Band minimum with Rashba spin–orbit coupling and a Zeeman term, in a square lattice with plane group p4

A spin-½ particle in the infinite plane has H = p² + 0.3 p₁σy − 0.3 p₂σx + 0.05 σz + V, where p₁ and p₂ are the components of −i∇ along ∇x and across it (on the side of ∇y), and

V = 0.6 C₁ − 0.4 C₂ − 0.3 C₃
C₁ = cos x cos y
C₂ = cos 2x + cos 2y
C₃ = cos(2x + y) + cos(x − 2y)

Lengths are in units of a/2π and energies of (2πħ/a)²/2m, for a square of side a. Reciprocal vectors G = (h, j) have integer entries, and |G|² = h² + j². Bound its least energy E₁ over all Bloch vectors.

Bounds are rounded outwards (lower ones down, upper ones up), and squared distances are rounded up. Percentages come from the printed numbers.

Term by term V ≥ −(0.6×1 + 0.4×2 + 0.3×2) = −2, and subdividing the cell proves V ≥ v = −1.41. First bound E₀, the least energy of p² + V, whose eigenfunction is positive and so fully symmetric.

function | t = p² | mean square
f₁ = 1 | 0 | 1
f₂ = cos x + cos y | 1 | 1
f₃ = cos x cos y | 2 | 1/4
f₄ = cos 2x + cos 2y | 4 | 1
f₅ = cos(2x + y) + cos(x − 2y) | 5 | 1
f₆ = cos(2x − y) + cos(x + 2y) | 5 | 1
f₇ = cos 2x cos 2y | 8 | 1/4
f₈ = cos 3x + cos 3y | 9 | 1
f₉ = cos(3x + y) + cos(x − 3y) | 10 | 1
f₁₀ = cos(3x − y) + cos(x + 3y) | 10 | 1
f₁₁ = cos(3x + 2y) + cos(2x − 3y) | 13 | 1

C₁f₁ = f₃
C₂f₁ = f₄
C₃f₁ = f₅
Vf₁ = 0.6 f₃ − 0.4 f₄ − 0.3 f₅
C₁f₃ = (1/4) f₁ + (1/4) f₄ + (1/4) f₇
C₂f₃ = f₃ + (1/4) f₉ + (1/4) f₁₀
C₃f₃ = (1/4) f₂ + (1/4) f₆ + (1/4) f₈ + (1/4) f₁₁
Vf₃ = 0.15 f₁ − 0.075 f₂ − 0.4 f₃ + 0.15 f₄ − 0.075 f₆ + 0.15 f₇ − 0.075 f₈ − 0.1 f₉ − 0.1 f₁₀ − 0.075 f₁₁

Orthogonal to f₁ and f₃, p² + V ≥ t + v ≥ 1 − 1.41 = −0.41. So E = −0.424 is a lower bound if the Schur complement of p² + V − E on f₁ and f₃ is nonnegative. Each other function lowers that by at most the product of its couplings over t + v − E, which leaves [[a, b], [b, c]], with
a = 0.424 − 0.16/3.014 − 0.09/4.014 ≥ 0.3484
c = 0.506 − 0.005625/0.014 − 0.0225/3.014 − 0.005625/4.014 − 0.005625/7.014 − 0.005625/8.014 − 0.02/9.014 − 0.005625/12.014 ≥ 0.0911
|b| = |0.15 + 0.06/3.014| ≤ 0.17
As a > 0 and ac ≥ b², E₀ ≥ −0.424. From above, f₁ + u f₃ has energy (0.3 u + 0.4 u²)/(1 + 0.25 u²), and u = −0.36 gives E₀ ≤ −0.054. More functions give −0.12179 ≤ E₀ ≤ −0.12178.

Without V the least energy is min [p² − √(0.09 p² + 0.0025)] = −0.05, so E₁ ≥ −1.4600. Multiplying the minimizing spinor plane wave by that eigenfunction gives E₁ ≤ E₀ − 0.05 ≤ −0.1717. Completing squares, H = (p₁ + 0.15σy)² + (p₂ − 0.15σx)² − 0.045 + 0.05σz + V. A gauge field, even a matrix one, can't bring the kinetic energy below that of the spinor's modulus, so this diamagnetic inequality gives E₁ ≥ E₀ − 0.045 − 0.05 ≥ −0.2168. Or give a share s of p² to the spin terms and the rest to V, and add the two parts' least energies. These rows include the best of s = 0.1, 0.2, …, 0.9:

s | spin part ≥ | lattice part ≥ | E₁ ≥
0.1 | −0.2278 | −0.1375 | −0.3653
0.3 | −0.0834 | −0.1839 | −0.2673
0.5 | −0.0589 | −0.2693 | −0.3282

V's symmetries, with the spin turned to match, leave 1/4 of the zone, a triangle with corners Γ = (0, 0), M = (1/2, 1/2) and M′ = (1/2, −1/2). Keep 138 spinor waves, and use H ≥ p² − 0.3 |p| − 1.46 on the rest, with |p| ≥ |G| − max |k|, in a Schur complement at energy 0.5, to get a lower matrix. Cut the domain into cells, and let μ be the lower matrix's least eigenvalue at k, which is at most the lowest band there. For any point c, μ − |k − c|² is concave in k, so its least value at the corners bounds the whole cell. With rounded entries, eight triangles give E₁ ≥ −0.1841:

corners | μ there | c | squared distance to c | least difference
Γ, (1/8, 1/8), (1/4, 0) | −0.1767, −0.1679, −0.1551 | (0.08, 0.01) | 0.0065, 0.0153, 0.0290 | −0.1841
Γ, (1/4, 0), (1/8, −1/8) | −0.1767, −0.1551, −0.1679 | (0.08, −0.01) | 0.0065, 0.0290, 0.0153 | −0.1841
(1/8, −1/8), (1/4, 0), (1/4, −1/4) | −0.1679, −0.1551, −0.1235 | (0.16, −0.09) | 0.0025, 0.0162, 0.0337 | −0.1713
(1/8, 1/8), (1/4, 1/4), (1/4, 0) | −0.1679, −0.1235, −0.1551 | (0.16, 0.09) | 0.0025, 0.0337, 0.0162 | −0.1713
(1/4, −1/4), (1/2, 0), M′ | −0.1235, −0.0522, 0.0587 | (0.3, −0.2) | 0.0050, 0.0800, 0.1300 | −0.1322
(1/4, 0), (1/4, 1/4), (1/2, 0) | −0.1551, −0.1235, −0.0522 | (0.25, 0.06) | 0.0036, 0.0361, 0.0661 | −0.1596
(1/4, 0), (1/2, 0), (1/4, −1/4) | −0.1551, −0.0522, −0.1235 | (0.25, −0.06) | 0.0036, 0.0661, 0.0361 | −0.1596
(1/4, 1/4), M, (1/2, 0) | −0.1235, 0.0587, −0.0522 | (0.3, 0.2) | 0.0050, 0.1300, 0.0800 | −0.1322

Ritz's value at Γ gives E₁ ≤ −0.176664. The slack is the distance to the best upper bound, as a share of E₀ − E₁ ≈ 0.0549. Now bisect the worst cell repeatedly, each half keeping its parent's bound if that is better. Here the corner values and distances aren't rounded.

method | E₁ ≥ | slack | time
diamagnetic | −0.2168 | 73% | –
sharing, s = 0.3 | −0.2673 | 165% | –
one triangle | −0.2467 | 128% | 20 ms
eight triangles | −0.1835 | 12% | 0.2 s
30 triangles | −0.176694 | 0.055% | 0.8 s
120 triangles | −0.176667 | 0.0055% | 3.1 s

So −0.176667 ≤ E₁ ≤ −0.176664. The spin terms gain between 1.09 and 1.10 times what they do without V. At other couplings:

spin–orbit terms times | E₀ − E₁ | without V | a near-best k
0.5 | [0.0511, 0.0512] | 0.0500 | (0, 0)
1 | [0.0548, 0.0549] | 0.0500 | (0, 0)
1.5 | [0.0705, 0.0707] | 0.0630 | (0.19, 0)